The transverse-field Ising model on a polyhedron of 4 triangles and 4 quadrilaterals, at Γ = 1.5

With Pauli matrices on 8 sites, H = C − Γ Σ Xᵢ and C = Σ J ZᵢZⱼ over 14 bonds:
J = 1 on 1–2, 1–5, 1–6, 2–3, 2–8, 3–4, 3–5, 3–8, 4–5, 4–7, 5–6, 6–7, 6–8, 7–8
Bound the lowest energy E₀.

Bounds are rounded outwards (lower ones down, upper ones up), and the values g(b) are rounded down before they are summed. Errors come from the printed bounds.

C is least, −6, in 24 configurations, such as {2,4,6} down, which frustrates 1–5, 3–5, 3–8, 7–8. So −6 − 8×1.5 = −18 ≤ E₀ ≤ −12, the energy with every X = 1. Give each site half of its bonds' energy, of size at most ½Σ|J|. Xᵢ anticommutes with that, so E₀ ≥ −4×√(1.5² + 1.5²) − 4×√(1.5² + 2²) ≥ −18.486. That ignores frustration. Sharing out only 0.4C, and bounding the rest by C's minimum, E₀ ≥ −0.6×6 − 4×√(1.5² + 0.6²) − 4×√(1.5² + 0.8²) ≥ −16.863.

No off-diagonal element is positive, so E₀ ≥ min Hψ/ψ over configurations, for any ψ > 0 (Barta). Take ψ = r^(C/2) with r = 0.781. If flipping site i raises C by 2bᵢ, then Hψ/ψ = Σ g(bᵢ) with g(b) = −b/2 − 1.5×0.781ᵇ, which is at least −2.559 at b = 4, −2.215 at 3, −1.915 at 2, −1.672 at 1, −1.5 at 0, −1.421 at −1, −1.46 at −2, −1.649 at −3, −2.032 at −4. The worst configuration at each value of C:
C | configurations | down spins of the worst | Hψ/ψ
−6 | 24 | {2,4,6} | g(4) + 2g(3) + 2g(1) + 3g(0) ≥ −14.833
−4 | 40 | {2,5,6} | 2g(3) + 2g(2) + 2g(0) + 2g(−1) ≥ −14.102
−2 | 34 | {3,6} | 2g(4) + 2g(0) + 4g(−1) ≥ −13.802
0 | 56 | {1,3} | g(4) + g(3) + g(1) + g(0) + g(−1) + 2g(−2) + g(−3) ≥ −13.936
2 | 56 | {1,4} | 2g(3) + g(0) + 2g(−1) + 2g(−2) + g(−4) ≥ −13.724
4 | 24 | {2,3} | g(2) + g(1) + g(0) + 2g(−1) + g(−2) + g(−3) + g(−4) ≥ −13.07
6 | 12 | {3} | g(4) + 2g(−1) + 2g(−2) + 2g(−3) + g(−4) ≥ −13.651
8 | 8 | {1} | g(3) + g(−1) + 2g(−2) + 2g(−3) + 2g(−4) ≥ −13.918
14 | 2 | {} | 4g(−3) + 4g(−4) ≥ −14.724
So Barta's bound is E₀ ≥ −14.833.

The eigenvector certifies −13.90438 ≤ E₀ ≤ −13.90437. It has mean X ≈ 0.87, and weight ≈ 0.38 on the 24 minima of C. Optimized Barta and Rayleigh bounds, with sizes counted after symmetry, and errors from that upper end relative to the 1.90437 that it gains below −12:
  log ψ ∝ C (1 parameter): −14.822 (48%) and −13.866 (2.0%)
  a weight per bond (3 parameters): −14.550 (34%) and −13.876 (1.5%)
  + ZᵢZⱼ at distance 2 (6 parameters): −13.987 (4.3%) and −13.90380 (0.030%)
  + any function of each bᵢ (9 parameters): −13.930 (1.3%) and −13.90423 (<0.01%)
Minimizing ⟨H⟩ subject only to ⟨O†O⟩ ≥ 0 needs no enumeration. It gives −14.101 (10%; 20 moments) with O spanned by 1 and single Paulis, −14.101 (10%; 42 moments) with bond ZZ too and −13.9099 (0.29%; 235 moments, 0.2 s) with all bond strings.

The two simple lower bounds at other fields, each retuned, with wC shared out among the sites and the rest bounded by C's minimum:
Γ | w | anticommutation ≥ | r | Barta ≥ | E₀ ≤
0.25 | 0.05 | −7.83 | 0.52 | −7.10 | −6.72
1 | 0.25 | −13.25 | 0.722 | −11.47 | −10.57
3 | 0.8 | −27.73 | 0.8662 | −25.79 | −25.04
10 | 1 | −81.24 | 0.9532 | −80.65 | −80.33